Delsarte–Yudin bounds for 33 particles on the sphere S² with the double-Gaussian potential exp(−4r²) − 0.25 exp(−r²)

N = 33 classical particles lie on the unit sphere in ℝ³, and r is the chord between two. The energy E sums exp(−4r²) − 0.25 exp(−r²) over all 528 pairs, and E₀ is its minimum. Particles may coincide.

Bounds are rounded outwards (lower ones down, upper ones up). Gaps and the slack on the trial come from the printed bounds, and shares of the slack are rounded so that they add up.

Write exp(−4r²) − 0.25 exp(−r²) as f(t), with t = x·y = 1 − r²/2. The zonal polynomials of S² are P₁ = t, P₂ = (3t² − 1)/2, P₃ = (5t³ − 3t)/2, P₄ = (35t⁴ − 30t² + 3)/8, P₅ = (63t⁵ − 70t³ + 15t)/8, … By the addition theorem, each structure factor S_k = 1 + (2/33) Σ_pairs P_k(t) is a sum of squares. For h = Σ c_k P_k,
E = 544.5 c₀ − 16.5 h(1) + Σ_pairs (f − h) + 16.5 Σ_(k≥1) c_k S_k,
so E₀ ≥ 544.5 c₀ − 16.5 h(1) if h ≤ f and c₁, c₂, … ≥ 0. Numerically f = 0.00114 + 0.0652 P₁ + 0.150 P₂ + 0.177 P₃ + 0.148 P₄ + 0.0999 P₅ + 0.0577 P₆ + 0.0293 P₇ + 0.0133 P₈ + … No coefficient with 1 ≤ k ≤ 20 is below −10⁻⁵.

Linear programs find h, and interval arithmetic proves h ≤ f. The dual optimum (uncertified) gives a particle w partners at each contact point t, and its first negative S_k shows the least degree worth trying next.
degree | t (w) with w ≥ 0.01 | f(t) | lower bound | next S_k ≤ −0.002 (k ≤ 30) | seconds
1 | 0.538 (32) | −0.074 | −39.3 | S₂ = −1.1 | 0.05
2 | 0.559 (32) | −0.074 | −39.2 | S₃ = −12 | 0.07
3 | −0.449 (12.4), 0.619 (19.6) | −0.014, −0.069 | −25.2 | S₄ = −9.7 | 0.06
4 | −1 (3.2), −0.293 (15.8), 0.648 (13) | −0.005, −0.019, −0.064 | −18.79 | S₅ = −11 | 0.06
5 | −0.785 (8.7), −0.045 (14), 0.705 (9.2) | −0.007, −0.031, −0.044 | −14.83 | S₆ = −7.7 | 0.07
7 | −0.871 (5.3), −0.387 (10), 0.252 (10.3), 0.772 (6.4) | −0.006, −0.016, −0.053, 0.003 | −11.882 | S₈ = −4.5 | 0.08
9 | −0.932 (2.9), −0.646 (6.4), −0.181 (8.6), 0.348 (8.4), 0.786 (5.7) | −0.005, −0.009, −0.023, −0.062, 0.018 | −11.5499 | S₁₂ = −2.4 | 0.07
12 | −1 (0.48), −0.894 (3), −0.621 (6.1), −0.172 (8.4), 0.35 (8.3), 0.786 (5.7) | −0.005, −0.006, −0.01, −0.024, −0.063, 0.018 | −11.5480 | S₁₃ = −4.4 | 0.07
30 | −1 (0.14), …, −0.163 (6), 0.249 (4.7), 0.421 (4.4), 0.789 (5.5) | −0.005, …, −0.024, −0.053, −0.069, 0.021 | −11.5329 | – | 0.2

The best of 300 descents has, numerically, the point group C1, 33 inequivalent sites and the Delaunay coordinations 5 (×13), 6 (×19), 7 (×1), with t from −1 to 0.838. Its S_k start 9.8×10⁻⁵, 0.00015, 0.00015, 0.0015, 0.0054, 0.0093, 0.0097, 0.015. Its verified energy gives −11.5329 ≤ E₀ ≤ −11.4715. Random positions average 0.60, so the correlation energy (the amount that the upper bound saves) is 12.07. Relative to the correlation energy, the gap is 231% at degree 1, 230% at 2, 114% at 3, 61% at 4, 28% at 5, 3.4% at 7, 0.65% at 9, 0.63% at 12 and 0.51% at 30.

A short certificate is exactly
h = −0.000793 + 0.05979 P₁ + 0.14246 P₂ + 0.16704 P₃ + 0.1374 P₄ + 0.08959 P₅ + 0.04826 P₆ + 0.02137 P₇ + 0.00726 P₈ + 0.00152 P₉,
with h ≤ f proved on 18 subintervals. It has h(1) = 0.673897 against f(1) = 0.75, so E₀ ≥ −11.5511. Its slack on the trial is 0.0796. From unrounded values, the S_k supply 42.0% of that, including S₄ (4.4%), S₅ (10.0%), S₆ (9.4%), S₇ (4.3%), S₈ (2.2%) and S₉ (10.6%). The table shares out the rest, assigning the trial's pairs to the nearest local minimum of f − h.
t | P₁, P₂, P₃, P₄, P₅, P₆, P₇, P₈, P₉ | f | h | pairs | share of slack
−0.932 | −0.932, 0.803, −0.626, 0.419, −0.202, −0.004, 0.18, −0.311, 0.388 | −0.005246 | −0.005249 | 54 | 3.9%
−0.641 | −0.641, 0.116, 0.303, −0.427, 0.25, 0.062, −0.288, 0.292, −0.098 | −0.009386 | −0.009390 | 88 | 3.2%
−0.183 | −0.183, −0.45, 0.259, 0.254, −0.291, −0.114, 0.288, 0.001, −0.257 | −0.023386 | −0.023387 | 138 | 5.0%
0.348 | 0.348, −0.318, −0.417, −0.015, 0.324, 0.219, −0.136, −0.281, −0.063 | −0.062432 | −0.062433 | 152 | 18.9%
0.786 | 0.786, 0.427, 0.035, −0.272, −0.413, −0.368, −0.184, 0.052, 0.24 | 0.017552 | 0.017547 | 96 | 27.0%

The same h gives E₀ ≥ −0.0003965N² − 0.3369485N for every N.
N | lower | upper
31 | −10.8265 | −10.7275
32 | −11.1884 | −11.1489
33 | −11.5511 | −11.4715
34 | −11.9147 | −11.8412
35 | −12.2790 | −12.1949